Bounding an observable with 2-RDM conditions: 7 electrons in 6 orbitals of the radical N#C[SiH2] with its N–C bond stretched to 2.90 Å

The radical CH₂NSi (SMILES N#C[SiH2]), with its N–C bond stretched from 1.16 to 2.90 Å. Bond lengths in Å: C–Si 1.82. We keep 7 electrons in 6 atom-centred combinations of ROHF/def2-SVP orbitals of the doublet, and freeze the other 22. They are 1 = s(N), 2 = p(N→C), 3 = p(C→N), 4 = p(N), 5 = p(C), 6 = py(Si).

H = Σ h_pq E_pq + ½ Σ (pq|rs)(E_pq E_rs − δ_qr E_ps), where E_pq = a_p†a_q + b_p†b_q, and a and b annihilate up and down electrons. Our bounds are for this finite model, defined by these rounded integrals, with h_pq = h_qp, (pq|rs) = (qp|rs) = (rs|pq) and all others zero. Repulsion integrals under 2 were replaced by their mean field. All energies are in millihartree.
h11 = −3666, h22 = −3073, h33 = −1776, h44 = −3211, h55 = −1571, h66 = −1133, h12 = −71, h13 = −16, h15 = 1, h23 = 57, h25 = −22, h26 = 14, h35 = 10, h36 = 19, h45 = −3, h46 = 1, h56 = −88
(11|11) = 690, (11|22) = 616, (11|33) = 199, (11|44) = 669, (11|55) = 175, (11|66) = 109, (22|22) = 608, (22|33) = 236, (22|44) = 586, (22|55) = 207, (22|66) = 134, (33|33) = 566, (33|44) = 200, (33|55) = 522, (33|66) = 249, (44|44) = 703, (44|55) = 176, (44|66) = 110, (55|55) = 608, (55|66) = 253, (66|66) = 388
(12|12) = 121, (14|14) = 137, (23|23) = 12, (24|24) = 33, (25|25) = 2, (26|26) = 4, (35|35) = 32, (36|36) = 6, (56|56) = 5
(11|12) = −15, (11|23) = −38, (11|25) = 6, (11|26) = −3, (11|45) = −2, (22|12) = 21, (22|23) = −35, (22|25) = 6, (22|26) = −3, (33|12) = 29, (33|13) = −6, (33|23) = −21, (33|25) = −2, (33|35) = 3, (33|36) = 2, (33|56) = −10, (44|12) = 5, (44|23) = −35, (44|25) = 6, (44|26) = −3, (44|45) = −2, (55|12) = 23, (55|13) = −6, (55|23) = −18, (55|35) = 3, (55|36) = 2, (55|45) = −2, (55|56) = −11, (66|12) = 8, (66|13) = −3, (66|23) = 17, (66|25) = −5, (66|26) = −8, (66|35) = −2, (66|36) = −8
(12|13) = −9, (12|15) = 2, (14|24) = 7, (14|35) = 2, (23|56) = 4, (24|34) = −2, (25|35) = −4, (25|36) = 2, (26|35) = 2, (26|36) = 4

We want two-sided bounds on A = E56², twice the amplitude for moving a pair from py(Si) to p(C), in the lowest doublet. Which conditions matter for it? The variational 2-RDM (two-electron reduced density matrix) lower bound, or bootstrap, is a semidefinite program. Its unknowns are the one- and two-body moments (expectation values), and it minimizes ⟨H⟩ under conditions that the true state meets. The moments that it finds, the minimizer, need not be those of any state. They can be taken real, and averaged over spin rotations. For an open shell, averaging over rotations makes the program smaller but the bound weaker. We start with the sum rules ⟨N⟩ = 7, ⟨E_pq N⟩ = 7⟨E_pq⟩ and ⟨S²⟩ = ¾, and with ⟨O†O⟩ ≥ 0 for every O that removes two electrons (the P condition), adds two (Q) or moves one (G). To bound A, we minimize ⟨A⟩ or ⟨−A⟩ instead, with the ceiling ⟨H⟩ ≤ −11966.15, which is just above the energy of the trial state. At each step we try further conditions, going on to larger ones, up to a limit, if none gains much. We shortlist them by their results, and from that list keep the cheapest that narrows the range at least two thirds as much as the best. Tables also give the gain in the energy bound.

For orbital 1, say, α1 = a1†a1, β1 = b1†b1, α1′ = 1 − α1, n1 = E11, m1 = 2 − n1, q1 = n1 − 1, S1 is its spin, and s1 and d1 project on single and double occupation. A configuration lists the number of electrons in each orbital. We compare with a trial state, here the lowest doublet eigenvector, at −11966.153. Its main configurations, with their weights rounded down, are 211201 60.8%, 211210 20.2%, 202201 6.4%, 220201 4.9%, 220210 3.6%, 202210 1.6%. Numbers are computed in floating point unless they are called proved. Proved bounds are rounded outwards. Unproved energies and gains can be off by 1 in their last digit, as we round them so that they add up. Working uses the printed numbers, an expectation value given without working uses the unrounded moments, and a 0 may be a small number rounded.

The trial state has ⟨A⟩ = 0.0027. Adding λA to H, made Hermitian, would change its energy by λ⟨A⟩ − ½χλ² to second order, with χ = 0.0242 per hartree. So actual states with a small extra energy g can shift ⟨A⟩ by about √(2χg). P, Q and G bound the energy by −11972.998, which is g = 6.848 below the ceiling, and that suggests a range of ±0.0182. Diagonalizing H + λA for all λ shows that actual doublet states within that g shift it by −0.0205 and +0.0469 at most.

Step 1. The range is −0.0371 to 0.0588, a width of 0.0959. We always look at the end that is further from the trial state's value. Here that is the upper end, the minimizer of ⟨−A⟩. We show a few of the moments, rounded, in units of 10⁻⁴. We mostly pick ones that differ a lot from the trial state's, or that A or a test below depends on.
moment | meaning | trial state | minimizer
m4 | holes in p(N) | 52 | 1374
S5·S6 | spin correlation of p(C) and py(Si) | −64 | −829
E56 | an electron from py(Si) to p(C) | 4361 | 5055
E56² | a pair from py(Si) to p(C) | 27 | 588
E63m3 | an electron from p(C→N) to py(Si), times holes in p(C→N) | −473 | −1154
E63n6 | an electron from p(C→N) to py(Si), times electrons in py(Si) | −195 | −729
E63E56 | electrons from p(C→N) to py(Si) and from py(Si) to p(C) | −514 | −1336
Against the trial state, the minimizer changes the terms of H that move no electrons by +10.37. Among the others, it saves most on moving an electron from py(Si) to p(C) (−13.21).

In the first two steps we search separately for broken equations ⟨[H, E_pq]⟩ = 0, and may reserve a numbered test for one of them, even if other kinds of test promise more. To find the other numbered tests, we scan thousands of simple inequalities at the minimizer, and pick a few that it breaks, favouring short ones with a large estimated gain.

(1) An eigenstate's energy doesn't change to first order when p(C→N) is rotated into py(Si), so ⟨[H, E63]⟩ = 0. We write out the commutator's largest terms, with the moments as plain numbers, and add the others last.
⟨[H, E63]⟩ = ⟨305 E63m3 − 124 E63 − 269 E63n5 − 98 E53 + 127 E63n6 − 9 E32 − 8 s6 + …⟩ = 305(−0.1154) − 124(−0.1645) − 269(−0.0615) − 98(−0.1355) + 127(−0.0729) − 9(0.6722) − 8(0.7227) + (−6.16) ≈ −12.23, which is impossible.

Erdahl's T1 condition is ⟨O†O + OO†⟩ ≥ 0 for any sum O of products of three annihilators. The three-body terms cancel.
(2) This tests the amplitude for moving an electron from p(C→N) to p(C) with the T1 operators u = a2a3b6, v = a2b5a6 and w = a2a5b5, writing (u,v) for ⟨u†v + vu†⟩.
(u,u) = ⟨α2α3β6 + α2′α3′β6′⟩ = ⟨¼ + ¼ q2q3 + ¼ q2q6 + ¼ q3q6 + ⅓ S2·S3 − ⅓ S2·S6 − ⅓ S3·S6⟩ = 158
(v,v) = ⟨α2β5α6 + α2′β5′α6′⟩ = ⟨¼ − ¼ q2 − ¼ q6 + ¼ q2n5 + ¼ q2q6 + ¼ n5q6 − ⅓ S2·S5 + ⅓ S2·S6 − ⅓ S5·S6⟩ = 2777
(w,w) = ⟨α2α5β5 + α2′α5′β5′⟩ = ⟨½ − ½ q2 − ½ n5 + d5 + ½ q2n5⟩ = 3586
(u,v) = ⟨−a6†b5†b6a3⟩ = ⟨−⅙ E53 − ⅙ E53q6 − ⅓ E63E56⟩ = 580
(u,w) = ⟨a5†b5†b6a3⟩ = ⟨½ E53E56⟩ = −372
(v,w) = ⟨a5†a6 − a5†a6α2 − a5†a6β5⟩ = ⟨⅓ E56 − ½ E56n5 − ⅙ E56q2 + ⅙ E26E52⟩ = 722
For O = 12u − 3v + 2w, (O,O) = 144(158) + 9(2777) + 4(3586) − 72(580) + 48(−372) − 12(722) = −6191, which is impossible. The trial state gives 10983.

T2 is like T1, but for products of a creator followed by two annihilators. Braces limit O to some orbitals. Three sets in braces give the orbitals for each of O's three factors. Doublet or quartet limits O to that spin. The Brillouin conditions are ⟨[H, E_pq]⟩ = 0, which holds in any eigenstate.
A condition's cost is its number of Lagrange multipliers: one for an equation or inequality, and r(r + 1)/2 for each spin block with r rows, which makes 2034 for P, Q and G.
To search for good orbitals for a type of condition, we estimate the gains of many choices for the end that we look at, solve with up to three of the most promising, and list the best for that end. Other candidates may just take the orbitals of a numbered test. In all we solve with 14 conditions, and list 8.
condition | cost | energy gain | least ⟨A⟩ | greatest ⟨A⟩ | width
(1) alone | 1 | 0.000 | −0.0366 | 0.0558 | 0.0924
(2) with any coefficients | 6 | 0.033 | −0.0371 | 0.0584 | 0.0955
Brillouin conditions | 15 | 0.000 | −0.0354 | 0.0527 | 0.0881
T1 on {2}{3,5}{5,6} | 34 | 0.092 | −0.0366 | 0.0580 | 0.0946
T2 on {1,2} | 39 | 0.000 | −0.0371 | 0.0588 | 0.0959
quartet T2 on {2,3}†{2,5,6}{3,5,6} | 78 | 0.199 | −0.0345 | 0.0577 | 0.0922
T1 on {2,6}{3,5,6}{3,5,6} | 130 | 2.636 | −0.0210 | 0.0496 | 0.0706
T2 on {2,3,5}†{6}{2,3,6} | 141 | 0.588 | −0.0320 | 0.0575 | 0.0895
The Brillouin conditions close 0% of the energy gap, and 8% of the range. We keep T1 on {2,6}{3,5,6}{3,5,6}.

Step 2. We look at the upper end, the minimizer of ⟨−A⟩.
moment | meaning | trial state | minimizer
m4 | holes in p(N) | 52 | 1159
S5·S6 | spin correlation of p(C) and py(Si) | −64 | −680
E56 | an electron from py(Si) to p(C) | 4361 | 5004
E63 | an electron from p(C→N) to py(Si) | −932 | −1556
E56² | a pair from py(Si) to p(C) | 27 | 496

We solve with 20 conditions, and list 8.
condition | cost | energy gain | least ⟨A⟩ | greatest ⟨A⟩ | width
Brillouin conditions | 15 | 0.033 | −0.0199 | 0.0438 | 0.0637
T1 on {2,3,4} | 37 | 0.171 | −0.0186 | 0.0493 | 0.0679
T2 on {1,2} | 39 | 0.000 | −0.0210 | 0.0496 | 0.0706
quartet T2 on {1,2,3} | 45 | 0.007 | −0.0209 | 0.0496 | 0.0705
T1 on {2,3,5,6} | 220 | 0.718 | −0.0136 | 0.0460 | 0.0596
T2 on {2,3,4} | 423 | 0.055 | −0.0200 | 0.0494 | 0.0694
quartet T2 on {2,3,5}†{2,4,5,6}{3,4,5,6} | 465 | 0.252 | −0.0191 | 0.0479 | 0.0670
T1 on {2,3}{4,5,6}{2,3,4,5,6} | 510 | 1.371 | −0.0122 | 0.0423 | 0.0545
We keep T1 on {2,3,5,6}.

Step 3. We look at the upper end, the minimizer of ⟨−A⟩.
moment | meaning | trial state | minimizer
m4 | holes in p(N) | 52 | 1149
q2m4 | excess electrons in p(N→C) times holes in p(N) | 35 | 875
S4·S6 | spin correlation of p(N) and py(Si) | 7 | 84
E56 | an electron from py(Si) to p(C) | 4361 | 4999
E56² | a pair from py(Si) to p(C) | 27 | 460

(3) This tests the amplitude for moving an electron from p(C→N) to p(C) with the T1 operators u = a2a3b4, v = a2a3b5 and w = a2b4a5.
(u,u) = ⟨α2α3β4 + α2′α3′β4′⟩ = ⟨¼ + ¼ q2 + ¼ q3 + ¼ q2q3 − ¼ q2m4 − ¼ q3m4 + ⅓ S2·S3 − ⅓ S2·S4 − ⅓ S3·S4⟩ = 1
(v,v) = ⟨α2α3β5 + α2′α3′β5′⟩ = ⟨¼ − ¼ q2 − ¼ q3 + ¼ q2q3 + ¼ q2n5 + ¼ q3n5 + ⅓ S2·S3 − ⅓ S2·S5 − ⅓ S3·S5⟩ = 83
(w,w) = ⟨α2β4α5 + α2′β4′α5′⟩ = ⟨¼ m4 + ¼ n5 − ¼ q2m4 + ¼ q2n5 − ¼ m4n5 − ⅓ S2·S4 + ⅓ S2·S5 − ⅓ S4·S5⟩ = 941
(u,v) = ⟨−b5†b4 + b5†b4α2 + b5†b4α3⟩ = ⟨⅙ E54 + ⅓ E54q2 + ⅓ E54q3 + ⅙ E24E52 + ⅙ E34E53⟩ = 43
(u,w) = ⟨−a5†a3α2 + a5†a3β4′⟩ = ⟨−⅙ E53 − ⅙ E53q2 + ⅓ E53m4 + ⅙ E23E52 − ⅙ E54E43⟩ = 155
(v,w) = ⟨−a3†b5†b4a5⟩ = ⟨−⅙ E34n5 − ⅓ E54E35⟩ = 50
For O = 7u − 2v − w, (O,O) = 49(1) + 4(83) + 941 − 28(43) − 14(155) + 4(50) = −1852, which is impossible. The trial state gives 1185.

(4) While p(N) holds one electron, the other orbitals have spin 0 or 1, to make ½ in all. Then S4·S = ½(S² + S4² − (S − S4)²) is ¾ or −¼. So S4·S ≤ ¾ s4.
⟨S4·S⟩ = ⟨¾ s4 + S1·S4 + S2·S4 + S3·S4 + S4·S5 + S4·S6⟩ = ¾(1130) + 1 + 62 + 15 + (−125) + 84 = 884.5
⟨¾ s4 − S4·S⟩ = ¾(1130) − 884.5 = −37, which is impossible. The trial state gives 15.1.

We can ask that a few orbitals have a positive reduced density matrix, with only the electron numbers and spins that the other orbitals can complete. Its higher moments are new unknowns, shared with any other condition on those orbitals. A triangle inequality says that the probabilities of an occupation pattern on three spin orbitals and of its opposite have a nonnegative sum.
We solve with 14 conditions, and list 10. From a long list like this one we also drop some at random, but never the best of all for that end.
condition | cost | energy gain | least ⟨A⟩ | greatest ⟨A⟩ | width
(4) alone | 1 | 0.000 | −0.0136 | 0.0458 | 0.0594
(4) for every choice of orbitals | 6 | 0.000 | −0.0136 | 0.0458 | 0.0594
Brillouin conditions | 15 | 0.061 | −0.0121 | 0.0409 | 0.0530
T1 on {2}{3,4}{4,5} | 34 | 0.024 | −0.0136 | 0.0453 | 0.0589
T1 on {2,3}{2,3}{3,4,5} | 58 | 0.257 | −0.0126 | 0.0452 | 0.0578
quartet T1 | 210 | 0.039 | −0.0134 | 0.0453 | 0.0587
T1 on {2,3,4,5} | 220 | 0.293 | −0.0125 | 0.0446 | 0.0571
density matrices of {1,2,3}, {1,2,6} and {2,3,4} | 312 | 1.072 | −0.0099 | 0.0284 | 0.0383
all triangle inequalities | 440 | 0.000 | −0.0136 | 0.0460 | 0.0596
quartet T2 on {2,3,6}†{2,4,5,6}{3,4,5,6} | 465 | 0.227 | −0.0131 | 0.0447 | 0.0578
We keep the density matrices of {1,2,3}, {1,2,6} and {2,3,4}.

Step 4. We look at the upper end, the minimizer of ⟨−A⟩.
moment | meaning | trial state | minimizer
m4 | holes in p(N) | 52 | 560
S5·S6 | spin correlation of p(C) and py(Si) | −64 | −394
E56 | an electron from py(Si) to p(C) | 4361 | 4741
E63 | an electron from p(C→N) to py(Si) | −932 | −1454
E56² | a pair from py(Si) to p(C) | 27 | 284

We solve with 15 conditions, and list 8.
condition | cost | energy gain | least ⟨A⟩ | greatest ⟨A⟩ | width
Brillouin conditions | 15 | 0.062 | −0.0090 | 0.0232 | 0.0322
density matrix of {1,3,4} | 104 | 0.000 | −0.0099 | 0.0284 | 0.0383
T2 on {2,3,4,5,6}†{3}{2,3,6} | 380 | 0.027 | −0.0097 | 0.0283 | 0.0380
all triangle inequalities | 440 | 0.000 | −0.0099 | 0.0284 | 0.0383
density matrix of {2,3,5,6} | 846 | 2.159 | 0.0003 | 0.0079 | 0.0076
T1 on {5,6}{2,3,6}{1,2,4,5,6} | 846 | 0.297 | −0.0090 | 0.0253 | 0.0343
T1 on {2,3,4,5,6} | 875 | 0.375 | −0.0086 | 0.0245 | 0.0331
T2 on {2,3,5,6}†{2,3}{2,5,6} | 1200 | 0.224 | −0.0089 | 0.0273 | 0.0362
The Brillouin conditions close 3% of the energy gap, but 16% of the range. We keep the density matrix of {2,3,5,6}.

T2′ extends T2 by letting each of its two squares add its own single annihilators, on any of the same orbitals, to O.
For comparison, we add whole conditions to P, Q and G in place of ours.
condition | cost | energy gap | width | width with the Brillouin conditions too
all of T1 | 2695 | 2.379 | 0.0462 | 0.0426
all of T2′ | 30201 | 0.261 | 0.0092 | 0.0081

For the member of the multiplet with Sz = S, which S₊ annihilates, instead of the average over rotations, P, Q and G alone would cost 5772 and leave an energy gap of 3.139.

For the conditions that we kept, the Lagrange multipliers write A and −A as constants plus terms with nonnegative expectation values (sum-of-squares certificates, too long to print). Rounding them and the trial state, checking in exact arithmetic and rounding the result outwards proves 0.0002 ≤ ⟨A⟩ ≤ 0.0079.